Completing the square for a quartic single well

(a) A particle on the line has H = −d²/dx² + V with V = x⁴/2 + 4x² + 9x (ħ²/2m = 1). E₀ is its lowest energy. Bound E₀ from below by factorizing H, and from above by a trial state.
(b) As in (a), with V = x⁴ + 4x² + 9x.
(c) As in (a), with V = 4x⁴ + 4x² + 9x.

Bounds are rounded outwards (lower ones down, upper ones up). Gaps, and the percentages by which bounds miss, come from the rounded numbers as printed.

(a) For real W(x), integrating ‖ψ′ + Wψ‖² by parts gives H = A†A + U, with A = d/dx + W and U = V + W′ − W². As A†A ≥ 0, E₀ ≥ inf U, and a number lies under U if the difference can be written with no negative term.

With W = ax², U = (1/2 − a²)x⁴ + 4x² + (2a + 9)x, and inf U is largest near a = −0.707. For W = −x²/2,
  W′ = −x and W² = x⁴/4
  U = x⁴/4 + 4x² + 8x
  U + 4 = x⁴/4 + 4x² + 8x + 4 = 4(x + 1)² + x⁴/4 ≥ 0
so E₀ ≥ −4.

With W = bx + a, U = x⁴/2 + (4 − b²)x² + (9 − 2ab)x + b − a², and inf U is largest near a = 2.01 and b = 2.24. For W = 9x/4 + 2,
  W′ = 9/4 and W² = 81x²/16 + 9x + 4
  U = x⁴/2 − 17x²/16 − 7/4
  U + 7/3 = x⁴/2 − 17x²/16 + 7/12 = (1/2)(x² − 17/16)² + 29/1536 ≥ 0
so E₀ ≥ −7/3 > −2.334.

Upper bound. The mean energy of any trial state is at least E₀. Take ψ = φ = e^(−5(x + 5/6)²/4), so that ψ′/φ = −5x/2 − 25/12. Averaging over the normalized φ², x is Gaussian with mean −5/6 and variance 1/5, so ⟨x⟩ = −5/6, ⟨x²⟩ = 161/180 and ⟨x⁴⟩ = 46513/32400. Then
  kinetic = ⟨25x²/4 + 125x/12 + 625/144⟩ = 805/144 − 625/72 + 625/144 = 5/4
  potential = ⟨x⁴/2 + 4x² + 9x⟩ = 46513/64800 + 161/45 − 15/2 = −207647/64800
and E₀ ≤ 5/4 − 207647/64800 < −1.954.

So −2.334 ≤ E₀ ≤ −1.954, a gap of 15% of the zero-point energy (2.57). Numerically (uncertified) E₀ ≈ −1.9653. On the same scale the lower bounds −4.000 and −2.334 miss it by 79% and 14%, and the upper by 0.44%. In the numerical state, and for the last W, ⟨A†A⟩ makes up 9% of E₀ + 7/3 and ⟨U + 7/3⟩ the other 91%.

(b) With W = ax², U = (1 − a²)x⁴ + 4x² + (2a + 9)x, and inf U is largest near a = −1.00. For W = −x²,
  W′ = −2x and W² = x⁴
  U = 4x² + 7x
  U + 49/16 = 4x² + 7x + 49/16 = 4(x + 7/8)² ≥ 0
so E₀ ≥ −49/16 > −3.063.

With W = bx + a, U = x⁴ + (4 − b²)x² + (9 − 2ab)x + b − a², and inf U is largest near a = 1.89 and b = 2.38. For W = 7x/3 + 11/6,
  W′ = 7/3 and W² = 49x²/9 + 77x/9 + 121/36
  U = x⁴ − 13x²/9 + 4x/9 − 37/36
  U + 39/20 = x⁴ − 13x²/9 + 4x/9 + 83/90 = (x² − 5/6)² + (2/9)(x + 1)² + 1/180 ≥ 0
so E₀ ≥ −39/20 = −1.95.

With W = kx² + bx + a, U = (1 − k²)x⁴ − 2bkx³ + (−2ak − b² + 4)x² + (−2ab + 2k + 9)x + b − a², and inf U is largest near a = 1.82, b = 1.97 and k = −0.531. For W = −x²/2 + 2x + 11/6,
  W′ = 2 − x and W² = x⁴/4 − 2x³ + 13x²/6 + 22x/3 + 121/36
  U = 3x⁴/4 + 2x³ + 11x²/6 + 2x/3 − 49/36
  U + 13/9 = 3x⁴/4 + 2x³ + 11x²/6 + 2x/3 + 1/12 = (3/4)(x + 1)²(x + 1/3)² ≥ 0
so E₀ ≥ −13/9 > −1.445.

Upper bound. Take ψ = φ = e^(−3(x + 3/4)²/2), so that ψ′/φ = −3x − 9/4. Averaging over the normalized φ², x is Gaussian with mean −3/4 and variance 1/6, so ⟨x⟩ = −3/4, ⟨x²⟩ = 35/48 and ⟨x⁴⟩ = 739/768. Then
  kinetic = ⟨9x² + 27x/2 + 81/16⟩ = 105/16 − 81/8 + 81/16 = 3/2
  potential = ⟨x⁴ + 4x² + 9x⟩ = 739/768 + 35/12 − 27/4 = −735/256
and E₀ ≤ 3/2 − 735/256 = −351/256 < −1.371.

A more flexible state does better. Take ψ = (1 + 2x/5)φ with φ = e^(−6(x + 1)²/5), so that ψ′/φ = −24x²/25 − 84x/25 − 2. Averaging over the normalized φ², x is Gaussian with mean −1 and variance 5/24, so ⟨x⟩ = −1, ⟨x²⟩ = 29/24, ⟨x³⟩ = −13/8, ⟨x⁴⟩ = 457/192, ⟨x⁵⟩ = −239/64 and ⟨x⁶⟩ = 28633/4608. Then
  norm = ⟨4x²/25 + 4x/5 + 1⟩ = 29/150 − 4/5 + 1 = 59/150
  kinetic = ⟨576x⁴/625 + 4032x³/625 + 9456x²/625 + 336x/25 + 4⟩ = 1371/625 − 6552/625 + 11426/625 − 336/25 + 4 = 69/125
  potential = ⟨4x⁶/25 + 4x⁵/5 + 41x⁴/25 + 116x³/25 + 56x²/5 + 9x⟩ = 28633/28800 − 239/80 + 18737/4800 − 377/50 + 203/15 − 9 = −31577/28800
and E₀ ≤ (69/125 − 31577/28800)/(59/150) < −1.384.

So −1.445 ≤ E₀ ≤ −1.384, a gap of 2.1% of the zero-point energy (2.85). Numerically (uncertified) E₀ ≈ −1.3900. On the same scale the lower bounds −3.063, −1.950 and −1.445 miss it by 59%, 20% and 1.9%, and the upper bounds −1.371 and −1.384 by 0.67% and 0.21%. In the numerical state, and for the last W, ⟨A†A⟩ makes up 6% of E₀ + 13/9 and ⟨U + 13/9⟩ the other 94%.

(c) With W = ax², U = (4 − a²)x⁴ + 4x² + (2a + 9)x, and inf U is largest near a = −2.00. For W = −2x²,
  W′ = −4x and W² = 4x⁴
  U = 4x² + 5x
  U + 8/5 = 4x² + 5x + 8/5 = 4(x + 5/8)² + 3/80 ≥ 0
so E₀ ≥ −8/5 = −1.6.

With W = bx + a, U = 4x⁴ + (4 − b²)x² + (9 − 2ab)x + b − a², and inf U is largest near a = 1.59 and b = 2.82. For W = 3x + 3/2,
  W′ = 3 and W² = 9x² + 9x + 9/4
  U = 4x⁴ − 5x² + 3/4
  U + 13/16 = 4x⁴ − 5x² + 25/16 = 4(x² − 5/8)² ≥ 0
so E₀ ≥ −13/16 > −0.813.

With W = kx² + bx + a, U = (4 − k²)x⁴ − 2bkx³ + (−2ak − b² + 4)x² + (−2ab + 2k + 9)x + b − a², and inf U is largest near a = 1.46, b = 2.15 and k = −1.16. For W = −13x²/12 + 9x/4 + 3/2,
  W′ = 9/4 − 13x/6 and W² = 169x⁴/144 − 39x³/8 + 29x²/16 + 27x/4 + 9/4
  U = 407x⁴/144 + 39x³/8 + 35x²/16 + x/12
  U + 1/40 = (407/144)x²(x + 351/407)² + (5/72)(x + 3/5)² + 467x²/29304 ≥ 0
so E₀ ≥ −1/40 = −0.025.

Upper bound. Take ψ = φ = e^(−7(x + 1/2)²/4), so that ψ′/φ = −7x/2 − 7/4. Averaging over the normalized φ², x is Gaussian with mean −1/2 and variance 1/7, so ⟨x⟩ = −1/2, ⟨x²⟩ = 11/28 and ⟨x⁴⟩ = 265/784. Then
  kinetic = ⟨49x²/4 + 49x/4 + 49/16⟩ = 77/16 − 49/8 + 49/16 = 7/4
  potential = ⟨4x⁴ + 4x² + 9x⟩ = 265/196 + 11/7 − 9/2 = −309/196
and E₀ ≤ 7/4 − 309/196 = 17/98 < 0.174.

A more flexible state does better. Take ψ = (1 + x/2)φ with φ = e^(−3(x + 3/4)²/2), so that ψ′/φ = −3x²/2 − 33x/8 − 7/4. Averaging over the normalized φ², x is Gaussian with mean −3/4 and variance 1/6, so ⟨x⟩ = −3/4, ⟨x²⟩ = 35/48, ⟨x³⟩ = −51/64, ⟨x⁴⟩ = 739/768, ⟨x⁵⟩ = −1283/1024 and ⟨x⁶⟩ = 64201/36864. Then
  norm = ⟨x²/4 + x + 1⟩ = 35/192 − 3/4 + 1 = 83/192
  kinetic = ⟨9x⁴/4 + 99x³/8 + 1425x²/64 + 231x/16 + 49/16⟩ = 2217/1024 − 5049/512 + 16625/1024 − 693/64 + 49/16 = 99/128
  potential = ⟨x⁶ + 4x⁵ + 5x⁴ + 25x³/4 + 13x² + 9x⟩ = 64201/36864 − 1283/256 + 3695/768 − 1275/256 + 455/48 − 27/4 = −26183/36864
and E₀ ≤ (99/128 − 26183/36864)/(83/192) = 2329/15936 < 0.147.

So −0.025 ≤ E₀ ≤ 0.147, a gap of 4.8% of the zero-point energy (3.58). Numerically (uncertified) E₀ ≈ 0.1252. On the same scale the lower bounds −1.600, −0.813 and −0.025 miss it by 48%, 26% and 4.2%, and the upper bounds 0.174 and 0.147 by 1.4% and 0.61%. In the numerical state, and for the last W, ⟨A†A⟩ makes up 9% of E₀ + 1/40 and ⟨U + 1/40⟩ the other 91%.